# A lower bound for every wave function made of electron pairs in fixed orbitals: one C≡C bond of ethynol with its C1–C2 bond stretched to 1.75 Å

Ethynol (C₂H₂O, SMILES C#CO, with its heavy atoms numbered from the left), with its C1–C2 bond stretched from 1.20 to 1.75 Å. It lies in the xy plane. We keep 6 electrons in 7 localized RHF/cc-pVDZ orbitals, and freeze the other 16. Filled in the mean field: 1 = σ(C1–C2), 2 = π(C1–C2), 3 = πz(C1–C2). Empty: 4 = π*(C1–C2), 5 = πz*(C1–C2), 6 = σ*(C1–C2), 7 = outer pz(C1). Outer orbitals lie beyond the valence shells. Only h_pp and the Coulomb and exchange integrals are kept, as no others matter below.

H = Σ h_pq E_pq + ½ Σ (pq|rs) (E_pq E_rs − δ_qr E_ps), where E_pq = a†_p↑ a_q↑ + a†_p↓ a_q↓. It is defined by these rounded integrals, in units of 10 millihartree, with h_pq = h_qp and (pq|rs) = (qp|rs) = (rs|pq). Any others are zero.
h11 = −298, h22 = −230, h33 = −226, h44 = −222, h55 = −215, h66 = −243, h77 = −136
(11|11) = 60, (11|22) = 46, (11|33) = 42, (11|44) = 44, (11|55) = 46, (11|66) = 59, (11|77) = 37, (22|22) = 44, (22|33) = 34, (22|44) = 40, (22|55) = 42, (22|66) = 45, (22|77) = 30, (33|33) = 46, (33|44) = 42, (33|55) = 35, (33|66) = 47, (33|77) = 43, (44|44) = 48, (44|55) = 38, (44|66) = 50, (44|77) = 40, (55|55) = 51, (55|66) = 46, (55|77) = 30, (66|66) = 65, (66|77) = 43, (77|77) = 43
(12|12) = 6, (13|13) = 4, (14|14) = 3, (15|15) = 4, (16|16) = 15, (17|17) = 1, (23|23) = 1, (24|24) = 13, (25|25) = 2, (26|26) = 3, (34|34) = 2, (35|35) = 8, (36|36) = 3, (37|37) = 8, (45|45) = 1, (46|46) = 4, (47|47) = 1, (56|56) = 4, (57|57) = 4, (67|67) = 2

Proved bounds are rounded outwards, the gaps between them come from the printed numbers, and a number after “at most” is rounded up. Means, estimates and other approximate numbers below are rounded one at a time, so a list of them can miss its exact total in the last digit, and one that shows as zero may just be small.

Let E be the lowest energy of 6 electrons among states in which each of these orbitals is either empty or doubly occupied (seniority zero). They include perfect pairing, the antisymmetrized geminal power and pair coupled cluster in these orbitals, so a lower bound on E limits the expectation value of H in any of those wave functions.

## Pairs as hard-core bosons

Let b_p = a_p↓ a_p↑ and N_p = b_p†b_p, which is 0 or 1. The b of different orbitals commute, and b_p b_p† = 1 − N_p. On these states
H = Σ_p (2 h_pp + (pp|pp)) N_p + Σ_{p<q} (4 (pp|qq) − 2 K_pq) N_p N_q + Σ_{p<q} K_pq (b_p†b_q + b_q†b_p),
with K_pq = (pq|pq). Count departures from the mean-field state Φ by x_i = 1 − N_i for its filled orbitals and x_a = N_a for its empty ones. Then the first two sums are
D = −892 + 204 x1 + 110 x2 + 112 x3 + 72 x4 + 85 x5 + 141 x6 + 193 x7 + 172 x1x2 + 160 x1x3 − 170 x1x4 − 176 x1x5 − 206 x1x6 − 146 x1x7 + 134 x2x3 − 134 x2x4 − 164 x2x5 − 174 x2x6 − 120 x2x7 − 164 x3x4 − 124 x3x5 − 182 x3x6 − 156 x3x7 + 150 x4x5 + 192 x4x6 + 158 x4x7 + 176 x5x6 + 112 x5x7 + 168 x6x7

## A trial state

Moving a pair from i to a raises D by some Δ. If that were the only excitation, it would have the amplitude −t, with t = K/(Δ/2 + √(Δ²/4 + K²)), and would lower the energy by K t. These are the main ones. Of the eleven excitations with a nonzero K, we keep only the ten with the largest t.

| i → a | K | Δ | t | K t |
| --- | --- | --- | --- | --- |
| 1 → 4 | 3 | 106 | 0.028 | 0.08 |
| 1 → 5 | 4 | 113 | 0.035 | 0.14 |
| 1 → 6 | 15 | 139 | 0.1067 | 1.60 |
| 2 → 4 | 13 | 48 | 0.253 | 3.29 |
| 2 → 5 | 2 | 31 | 0.064 | 0.13 |
| 2 → 6 | 3 | 77 | 0.039 | 0.12 |
| 3 → 4 | 2 | 20 | 0.099 | 0.20 |
| 3 → 5 | 8 | 73 | 0.1083 | 0.87 |
| 3 → 6 | 3 | 71 | 0.042 | 0.13 |
| 3 → 7 | 8 | 149 | 0.054 | 0.43 |

Tuning the amplitudes numerically for the lowest energy gives
ψ = exp(−0.01 b4†b1 − 0.03 b5†b1 − 0.1 b6†b1 − 0.25 b4†b2 − 0.04 b5†b2 − 0.02 b6†b2 − 0.06 b4†b3 − 0.11 b5†b3 − 0.03 b6†b3 − 0.05 b7†b3) Φ.
Summing exactly over its 30 configurations gives ⟨x⟩ ≈ (0.011, 0.061, 0.019, 0.062, 0.014, 0.011, 0.002). D has the mean −886.278 and the hops −12.204, both rounded up, so E ≤ −898.48.

## A nearly linear bound on D

The squares will need a positive multiple of each x, so first get rid of most of D's products. They are large, but they are nearly those of the square of the total charge. With y_i = −x_i and y_a = x_a, the sum Σ y is zero, so we may subtract (Σ λ_p y_p)(Σ y). That takes λ_p + λ_q from the coefficient of each y_p y_q, and λ_p from that of x_p, as x² = x. If every y_p y_q had the same coefficient, taking each λ to be half of it would remove them all. In general we tune the λ numerically for the best final bound, together with the bounds on the products that remain. That tuning allows the square of any combination of the b, or of the b†, and not only the simpler squares in the next section. Tuning the λ, with general squares and nothing rounded, reaches a lower bound of about −900.03 (computed, not proved). With
λ = (97, 70, 64, 83, 67, 109, 50),
D = −892 + 107 x1 + 40 x2 + 48 x3 − 11 x4 + 18 x5 + 32 x6 + 143 x7 + 5 x1x2 − x1x3 + 10 x1x4 − 12 x1x5 + x1x7 + 19 x2x4 − 27 x2x5 + 5 x2x6 − 17 x3x4 + 7 x3x5 − 9 x3x6 − 42 x3x7 + 25 x4x7 − 5 x5x7 + 9 x6x7
Keep each positive product k_ia x_i x_a whose filled and empty orbitals are joined by a hop, and drop the other positive products. Bound each negative one by its own x, using x_p (1 − x_q) ≥ 0:
−x1x3 ≥ −x1, −12 x1x5 ≥ −12 x1, −27 x2x5 ≥ −27 x5, −17 x3x4 ≥ −17 x3, −9 x3x6 ≥ −9 x6, −42 x3x7 ≥ −42 x7, −5 x5x7 ≥ −5 x7
That leaves
D ≥ −892 + 94 x1 + 40 x2 + 31 x3 − 11 x4 − 9 x5 + 23 x6 + 96 x7 + 10 x1x4 + x1x7 + 19 x2x4 + 5 x2x6 + 7 x3x5

## Squares that vanish to first order

To first order in its amplitudes, a state like ψ is annihilated by B_i = b_i† + Σ_a t_ia b_a† and by B_a = b_a + Σ_i t_ia b_i. Subtract Σ z_p B_p†B_p from H. Subtract the square of b_i†b_a + t_ia too, with the weight k_ia, which uses up a kept product and costs k_ia t_ia². That removes the hop between i and a exactly if t_ia = K_ia/(z_i + z_a + k_ia). The squares of the B also contain z_p x_p + r_p (1 − x_p), where r_p = Σ_q z_q t_pq², which we round up, and the r are what lowers the bound. A hop c between two filled or two empty orbitals becomes a square when |c| (x_p + x_q) is added, so that is taken from the x too. The z should be as large as all this allows. Subtracting μ Σ y trades the filled orbitals' coefficients against the empty ones'. The numerically tuned value μ = −21 leaves room for
z = (64.7, 13.9, 7.9, 7.3, 6.4, 37, 110.3)
B1 = b1† + (3/82) b4† + (4/71.1) b5† + (15/101.7) b6† + (1/176) b7†
B2 = b2† + (13/40.2) b4† + (2/20.3) b5† + (3/55.9) b6†
B3 = b3† + (2/15.2) b4† + (8/21.3) b5† + (3/44.9) b6† + (8/118.2) b7†
B4 = b4 + (3/82) b1 + (13/40.2) b2 + (2/15.2) b3
B5 = b5 + (4/71.1) b1 + (2/20.3) b2 + (8/21.3) b3
B6 = b6 + (15/101.7) b1 + (3/55.9) b2 + (3/44.9) b3
B7 = b7 + (1/176) b1 + (8/118.2) b3

The squares' cross terms also change the hops between two filled or two empty orbitals, to c = K_pq − Σ_s z_s t_ps t_qs. The table below adds up their unrounded sizes for each orbital, and rounds up. The c are about
5.59 for 1–2, 3.42 for 1–3, 0.32 for 2–3, 0.03 for 4–5, 3.34 for 4–6, 0.92 for 4–7, 3.19 for 5–6, 3.78 for 5–7, 1.91 for 6–7

| orbital | coefficient of x, with μ | z | r | sizes of its leftover hops | what is left |
| --- | --- | --- | --- | --- | --- |
| 1 | 73 | 64.7 | 0.839 | 9.01 | 0.129 |
| 2 | 19 | 13.9 | 0.933 | 5.91 | 0.123 |
| 3 | 10 | 7.9 | 1.7 | 3.75 | 0.05 |
| 4 | 10 | 7.3 | 1.677 | 4.29 | 0.087 |
| 5 | 12 | 6.4 | 1.455 | 7.01 | 0.045 |
| 6 | 44 | 37 | 1.483 | 8.45 | 0.033 |
| 7 | 117 | 110.3 | 0.039 | 6.61 | 0.129 |

No leftover is negative. The terms k t² add up to at most 3.003. Hence E ≥ −892 − 0.839 − 0.933 − 1.7 − 1.677 − 1.455 − 1.483 − 0.039 − 3.003 = −903.129.

The lower bound is at most 4.65 below the upper bound. Evaluating each nonnegative part in ψ shows where that slack lies.

| part | slack |
| --- | --- |
| the squares for the filled orbitals | 1.02 |
| the squares for the empty orbitals | 0.79 |
| the squares for the leftover hops | 1.27 |
| the squares of the b_i†b_a + t | 0.75 |
| the products that were dropped or bounded | 0.81 |
| the leftover terms in x, and rounding | 0.02 |
| rounding of the total and of the rows above | −0.01 |

## Putting the other hops to work

A hop K between two filled or two empty orbitals was paid for by the plain square of b_p + b_q or its adjoint, which doesn't vanish on ψ. Use the square of B_p + B_q instead. It pays for part of the main hops as well, and should win back up to about K Σ_s (t_ps + t_qs)².

| hop | K | estimated gain |
| --- | --- | --- |
| 1–2 | 6 | 1.16 |
| 1–3 | 4 | 1.06 |
| 2–3 | 1 | 0.45 |
| 4–5 | 1 | 0.44 |
| 4–6 | 4 | 0.86 |
| 4–7 | 1 | 0.15 |
| 5–6 | 4 | 1.04 |
| 5–7 | 4 | 0.84 |
| 6–7 | 2 | 0.09 |

Do this for 1–2, 1–3, 2–3, 4–5, 4–6, 4–7, 5–6, 5–7 and 6–7. So subtract Σ Z_pq B_p†B_q, where the matrix Z has z on its diagonal and these K off it, and is positive definite. The amplitudes must now solve Σ_j Z_ij t_ja + Σ_b t_ib Z_ba + k_ia t_ia = K_ia, and r_p = Σ t_pq Z_qs t_sp. With μ = −21, take
z = (73, 19, 10.5, 10.4, 11.6, 44.2, 116.7)
B1 = b1† + 0.0068 b4† + 0.026 b5† + 0.1254 b6† + 0.0023 b7†
B2 = b2† + 0.2644 b4† + 0.0418 b5† + 0.0148 b6† − 0.0039 b7†
B3 = b3† + 0.063 b4† + 0.2576 b5† + 0.02 b6† + 0.0539 b7†
B4 = b4 + 0.0068 b1 + 0.2644 b2 + 0.063 b3
B5 = b5 + 0.026 b1 + 0.0418 b2 + 0.2576 b3
B6 = b6 + 0.1254 b1 + 0.0148 b2 + 0.02 b3
B7 = b7 + 0.0023 b1 − 0.0039 b2 + 0.0539 b3

The squares' cross terms also change the hops between two filled or two empty orbitals, to c = K_pq − Z_pq − Σ t_ps Z_su t_uq. The table below adds up their unrounded sizes for each orbital, and rounds up. The c are about
−0.27 for 1–2, −0.40 for 1–3, −0.42 for 2–3, −0.52 for 4–5, −0.39 for 4–6, −0.04 for 4–7, −0.47 for 5–6, −0.16 for 5–7, −0.06 for 6–7

| orbital | coefficient of x, with μ | z | r | sizes of its leftover hops | what is left |
| --- | --- | --- | --- | --- | --- |
| 1 | 73 | 73 | 0.739 | 0.68 | 0.059 |
| 2 | 19 | 19 | 0.814 | 0.7 | 0.114 |
| 3 | 10 | 10.5 | 1.374 | 0.82 | 0.054 |
| 4 | 10 | 10.4 | 1.432 | 0.95 | 0.082 |
| 5 | 12 | 11.6 | 0.868 | 1.16 | 0.108 |
| 6 | 44 | 44.2 | 1.2 | 0.92 | 0.08 |
| 7 | 117 | 116.7 | 0.032 | 0.25 | 0.082 |

No leftover is negative. Rounding the amplitudes leaves hops between filled and empty orbitals whose sizes add up to at most 0.026. The terms k t² add up to at most 1.795. Hence E ≥ −892 − 0.739 − 0.814 − 1.374 − 1.432 − 0.868 − 1.2 − 0.032 − 0.026 − 1.795 = −900.28.

The lower bound is at most 1.80 below the upper bound. Evaluating each nonnegative part in ψ shows where that slack lies.

| part | slack |
| --- | --- |
| the squares for the filled orbitals | 0.30 |
| the squares for the empty orbitals | 0.30 |
| the squares for the leftover hops | 0.10 |
| the squares of the b_i†b_a + t | 0.26 |
| the products that were dropped or bounded | 0.81 |
| the leftover terms in x, and rounding | 0.05 |
| rounding of the total and of the rows above | −0.02 |

## Testing a natural-orbital functional

Piris's functional PNOF7 prescribes the means of x_p x_q and b_p†b_q directly, without a wave function. Pair the orbitals as 1–6, 2–4 and 3–5, and let φ_p = √(⟨x_p⟩(1 − ⟨x_p⟩)). The two orbitals of a pair are excited together, with ⟨b_i†b_a⟩ = −φ_i. Orbitals of different pairs are excited independently, and yet have ⟨b_p†b_q⟩ = −φ_p φ_q. With ⟨x⟩ = 0.023, 0.089 and 0.028 for the pairs, which is near its minimum, and 0 for any other orbital, its energy is about −899.78. That is above the proved bound, so this test doesn't rule these means out.

## Result

So −900.28 ≤ E ≤ −898.48 is proved for this Hamiltonian. The window is 1.80 wide (about 18 millihartree), against the 6.48 by which the upper bound lies below the mean-field determinant. Diagonalizing in floating point gives E ≈ −898.51, which isn't part of the proof.